A moment bootstrap for the infinite-U Hubbard model on the CdSO₄ net at n = 3/4

Spin-½ electrons move on an infinite three-dimensional lattice with sites A and B in each cell, and the operators c are projected so that no site is doubly occupied. Each cell's bonds, with the far end's cell offset in brackets, are of two types:
  α: A–B, B–A(0,0,1)
  β: A–A(1,0,0), B–B(0,1,0)
Each site has four bonds.

  H = −Σ_bonds t T_ij,

with T_ij = Σ_σ (c†_iσ c_jσ + h.c.) and n_i = n_i↑ + n_i↓. Here t = 1. There are n = 3/4 electrons per site, or 3/2 per cell, and e is the ground-state energy per site. Which families of operators raise the lower bound on e most?

Bounds on e are rounded outwards (lower ones down, upper ones up), and a tiny safety margin can shift even round values. Gaps and percentages come from the rounded bounds.

For any operators O_a, the matrix ⟨O_a† O_b⟩ is positive semidefinite. The expectation values (moments) of a ground state averaged over the symmetries of H obey this. So the least energy of all symmetric moments that do, and that have the given density, is a lower bound, which a sum of squares certifies. Sites are named by position, so B100 is site B of cell (1,0,0). The equation of motion
  [c↑(A101), H] = −[c↑(A001) + c↑(B100) + c↑(B101) + c↑(A201)] + 0.5 n(A101) [c↑(A001) + c↑(B100) + c↑(B101) + c↑(A201)] − (S(A101)·σ [c(A001) + c(B100) + c(B101) + c(A201)])↑
suggests which O to try, with S_i the spin at i and σ the Pauli matrices.

Positive density matrices on single bonds, kept throughout, give e ≥ −1.0001. At that optimum the amplitudes g = ⟨c†_i↑ c_j↑⟩ around a site have Σg² = 4 × 0.125² ≈ 0.063, within Pauli's limit ⟨n↑⟩(1 − ⟨n↑⟩) = 0.375 × 0.625 ≈ 0.234. Operators are taken from windows: those of radius 0 to 2, counted in bonds, around the sites A000 B000 A001 A100 B100 A101 hold 6, 18 and 52 sites. Taking as O every c_i and c†_i in the largest window gains nothing at this precision. That optimum has Σg² = 4 × 0.125² ≈ 0.063. The site is empty, spin up or spin down with probabilities 0.250, 0.375 and 0.375, and Cauchy–Schwarz limits Σg² to 0.250 × 0.375 ≈ 0.094.

Upper bounds come from trial states. Uncorrelated sites, filled at random, have energy 0. A Fermi sea with one fixed spin direction on each site (a net spin of 0.38 per site) gives e ≤ −0.6391. Separate rods holding 3/4 of the bonds, in matrix-product states of bond dimension 50, give e ≤ −0.5482. A gap is the distance from a lower bound to −0.6391, relative to the energy 0.6391 gained over the uncorrelated sites.

Each round now tries every remaining family and keeps the best. One-site operators fill the window of radius 2, and the others that of radius 1, which has 18 bonds. Here a pair i, j is a bond; l is two bonds from i; ñ_i = n_i − 2/3. Adjoints and all spin components are included. The 5-site ρ is the density matrix of the sites A001 B100 A101 B101 A201. A ground state also has ⟨[H, O]⟩ = 0, which is tried for number-conserving O of low degree whose equation needs no new moments. Trials above a size limit were skipped. Each entry is the rise of the rounded lower bound, in percent of the distance 0.3610 from −1.0001 to the upper bound, and 0 stands for anything under 0.05.
family | new moments at first | round 1 | round 2 | round 3 | round 4
{n_i, S_i, c†_i c_j} | 330 | 43.6 | 1.5 | 0 | 0
c_i c_j | 50 | 0 | 4.1 | 0 | 0
ñ_i c_j | 194 | 28.4 | 5.4 | kept | kept
S_i c_j | 270 | 53.5 | kept | kept | kept
S_i S_j | 72 | 0 | 0 | 0 | 0
ñ_i ñ_j | 28 | 0 | 0 | 0 | 0
c_i c_l | 203 | 0 | 0 | 0 | 0
ñ_i c_l | 569 | 0 | 0.2 | not tried | not tried
S_i c_l | 880 | 0 | not tried | not tried | not tried
5-site ρ | 193 | 30.0 | 4.6 | 0.2 | kept
⟨[H, O]⟩ = 0 | 0 | no equations | no equations | 0.1 | 0.1
Once S_i c_j is in, the gain from c_i c_j grows from 0% to 4.1%. Most of what {n_i, S_i, c†_i c_j} offered in round 1 is also supplied by S_i c_j. Most of what 5-site ρ offered in round 1 is also supplied by S_i c_j.

In the ladder each row adds to those above it. The last columns are some uncertified means at one optimum. Sums and limits use their unrounded values.
added | moments | largest matrix | seconds for this solve alone | lower bound | gap | T_ij on α | T_ij on β | S_i·S_j on α | S_i·S_j on β | Σg² | its Cauchy–Schwarz limit
bonds only | 7 | 2 | <0.1 | −1.0001 | 56% | 0.500 | 0.500 | −0.178 | −0.178 | 0.063 | 0.094
c_i | 67 | 52 | <0.1 | −1.0001 | 56% | 0.500 | 0.500 | −0.157 | −0.154 | 0.063 | 0.094
S_i c_j | 337 | 88 | 0.6 | −0.8071 | 26% | 0.400 | 0.407 | −0.024 | −0.003 | 0.041 | 0.094
ñ_i c_j | 652 | 124 | 2 | −0.7875 | 23% | 0.390 | 0.398 | −0.030 | −0.027 | 0.039 | 0.094
5-site ρ | 815 | 124 | 2 | −0.7868 | 23% | 0.389 | 0.397 | −0.039 | −0.039 | 0.039 | 0.094
⟨[H, O]⟩ = 0 | 815 | 124 | 2 | −0.7864 | 23% | 0.388 | 0.399 | −0.038 | −0.038 | 0.039 | 0.094

From the bound −0.7864 after round 4, leaving out c_i costs 0.1054; S_i c_j costs 0.1003; ñ_i c_j costs 0.0040; 5-site ρ costs 0.0009; ⟨[H, O]⟩ = 0 costs 0.0004.

The gap 0.1473 of the best bound splits among the terms of H by the difference of their uncertified means:
term | coefficient per site | mean in the bound | in the best trial state | part of the gap
T_ij on α bonds | −1 | 0.3875 | 0.3023 | 0.085
T_ij on β bonds | −1 | 0.3988 | 0.3368 | 0.062

Result: −0.7864 ≤ e ≤ −0.6391, a gap of 23%.